Relaxation rate of a facilitated spin chain with a softened constraint

In equilibrium the sites of an infinite chain independently hold 0 or 1, with probabilities 4/5 and 1/5. Site i is redrawn at rate 1 if all of {i − 1, i + 1} are 1, and at rate 1/100 otherwise. Bound the generator's gap Δ.

All bounds are rounded outwards (lower ones down, upper ones up). The percentage width comes from the printed bounds, as does the percentage after “at least”, which is rounded down.

Minus the generator is H = Σhᵢ, where hᵢ = g(1 − average over site i), and the rate g depends on the context, which is written with a dot for that site. Comparison with independent sites gives Δ ≥ 1/100.

On 2 free sites (in parentheses) between fixed ones, the nonzero blocks of H are
0(00,01,10,11)0: [[2,−1,−1,0], [−4,5,0,−1], [−4,0,5,−1], [0,−4,−4,8]]/500, eigenvalues 0, 1/100 (×2), 1/50
0(00,01,10,11)1 (and 1 more with this spectrum): [[2,−1,−1,0], [−4,5,0,−1], [−4,0,104,−100], [0,−4,−400,404]]/500, characteristic polynomial x(100x − 1)(12500x² − 12750x + 151), eigenvalues 0, 1/100, 0.0120, 1.01
1(00,01,10,11)1: [[2,−1,−1,0], [−4,104,0,−100], [−4,0,104,−100], [0,−400,−400,800]]/500, characteristic polynomial x(125x − 26)(250x² − 453x + 5), eigenvalues 0, 0.0111, 26/125, 1.80

On 3 free sites, the nonzero blocks of H are
0(000,001,010,011,100,101,110,111)0: [[3,−1,−1,0,−1,0,0,0], [−4,6,0,−1,0,−1,0,0], [−4,0,6,−1,0,0,−1,0], [0,−4,−4,9,0,0,0,−1], [−4,0,0,0,6,−1,−1,0], [0,−4,0,0,−4,108,0,−100], [0,0,−4,0,−4,0,9,−1], [0,0,0,−4,0,−400,−4,408]]/500, eigenvalues 0, 1/100 (×2), 0.0106, 1/50 (×2), 0.0234, …
0(000,001,010,011,100,101,110,111)1 (and 1 more with this spectrum): [[3,−1,−1,0,−1,0,0,0], [−4,6,0,−1,0,−1,0,0], [−4,0,105,−100,0,0,−1,0], [0,−4,−400,405,0,0,0,−1], [−4,0,0,0,6,−1,−1,0], [0,−4,0,0,−4,108,0,−100], [0,0,−4,0,−4,0,108,−100], [0,0,0,−4,0,−400,−400,804]]/500, eigenvalues 0, 1/100, 0.0107, 0.0132, 0.0211, …
1(000,001,010,011,100,101,110,111)1: [[3,−1,−1,0,−1,0,0,0], [−4,6,0,−1,0,−1,0,0], [−4,0,204,−100,0,0,−100,0], [0,−4,−400,504,0,0,0,−100], [−4,0,0,0,6,−1,−1,0], [0,−4,0,0,−4,108,0,−100], [0,0,−400,0,−4,0,504,−100], [0,0,0,−400,0,−400,−400,1200]]/500, eigenvalues 0, 0.0107, 0.0120, 0.0160, 0.162, …

Upper bounds. A test function Σₓe^(ikx)uₓ gives Δ ≤ f/S, its Dirichlet form over its variance, per site. Below, [w] is 1 where the string w occurs and 0 elsewhere. For u = [00] at k = 0, f sums probability × rate × |change|² over one direction of each move that contributes: 0(1→0)0 16/125 × 1/125 × 4; 0(1→0)1 4/125 × 1/125 × 1; 1(1→0)0 4/125 × 1/125 × 1. S is the Fourier sum of the covariances at all distances, and both come from unrounded values. The best few distinct bounds from each length of string, with k the best multiple of π/2 or π/3 for each u:
u | mean | covariance at distance 0, 1, … | k | S | f | Δ ≤
[0] | 4/5 | 4/25 | 0 | 4/25 | 124/15625 | 31/625
[00] | 16/25 | 144/625, 64/625 | 0 | 272/625 | 72/15625 | 9/850
[11] | 1/25 | 24/625, 4/625 | π | 16/625 | 8/15625 | 1/50
[000] | 64/125 | 0.250, 0.147, 0.0655 | 0 | 2112/3125 | 2992/390625 | 17/1500
[001] | 16/125 | 0.112, −256/15625, −256/15625 | π/2 | 2256/15625 | 728/390625 | 91/7050
[0000] | 256/625 | 0.242, 0.160, 0.0944, 0.0419 | 0 | 0.834 | 0.0101 | 0.0122
[00000] | 1024/3125 | 0.220, 0.155, 0.102, 0.0604, … | 0 | 0.909 | 0.0119 | 0.0131
[000000] | 0.262 | 0.193, 0.141, 0.0991, 0.0655, … | 0 | 0.9162 | 0.01284 | 0.0141
Optimizing u on 2, 3, 7, 9 sites (2, 4, 64, 256 parameters, 0.4 s) gives Δ ≤ 0.010581, 0.010498, 0.0104438, 0.0104429 at k = 0.

Lower bounds. Let εₘ be the least nonzero level of m consecutive terms with the worst fixed boundary. Terms more than 1 apart commute, so their products are ≥ 0, and ‖h‖ ≤ 1. Squaring the block and adding its translates, as Knabe did, then gives Δ ≥ (mεₘ − 1)/(m − 1), which no length below makes positive. More flexibly, a semidefinite program makes Σᵢⱼhᵢhⱼ/(m − |i − j|) − γΣhᵢ/m + Y⊗1 − 1⊗Y ≥ 0 on the block, where Y acts on the excited states of m − 1 terms, within each class of strings that they connect. Over all translates Y cancels and only distant products are missing, so H² ≥ γH and Δ ≥ γ.
m | largest matrix | εₘ ≥ | that boundary | unknowns in Y | γ | seconds
2 | 4 | 1/100 | 0…0 | 4 | fails (≈ −0.52) | 0.01
3 | 8 | 1/100 | 0…0 | 24 | fails (≈ −0.0037) | 0.01
4 | 16 | 1/100 | 0…0 | 112 | 0.010419 | 0.04
5 | 32 | 1/100 | 0…0 | 480 | 0.0104392 | 0.1
6 | 64 | 1/100 | 0…0 | 1984 | 0.0104420 | 2
7 | 128 | 0.0099999 | 0…0 | – | not run | 0.02
8 | 256 | 0.0099999 | 0…0 | – | not run | 0.1

What mattered at m = 6. Each version of that inequality is limited by a worst block state (uncertified), whose products at distance 0, 1, … add up to about the best γ, in units of its energy. With Y = 0 it has 8, 18, 24, 24, 18, 8% of its energy on successive terms, whereas Y forces equal shares.
version | % of its energy in the leading contexts | products by distance | γ
Y = 0 | 1·1: 53, 0·0: 17, 0·1: 15, 1·0: 15 | 0.534, −0.623, 0.076, 0.003, 0.002, 0.0004 | none
no products beyond distance 1 | 1·1: 86, 0·0: 6, 0·1: 4, 1·0: 4 | 0.864, −0.992 | none
full | 0·0: 81.1, 0·1: 9.4, 1·0: 9.4, the rest: 0.1 | 0.0107, −0.0004, 0.0001, ≈0, ≈0, ≈0 | 0.0104420

So 0.0104420 ≤ Δ ≤ 0.0104429, a width of 0.0086% of the upper bound. The level ε₈ ≤ 0.0100001, with 50, ≈0, ≈0, ≈0, ≈0, ≈0, ≈0, 50% of its energy on successive terms (averaged over its degenerate states), lies at least 4.2% below Δ: the ends put it inside the bulk gap.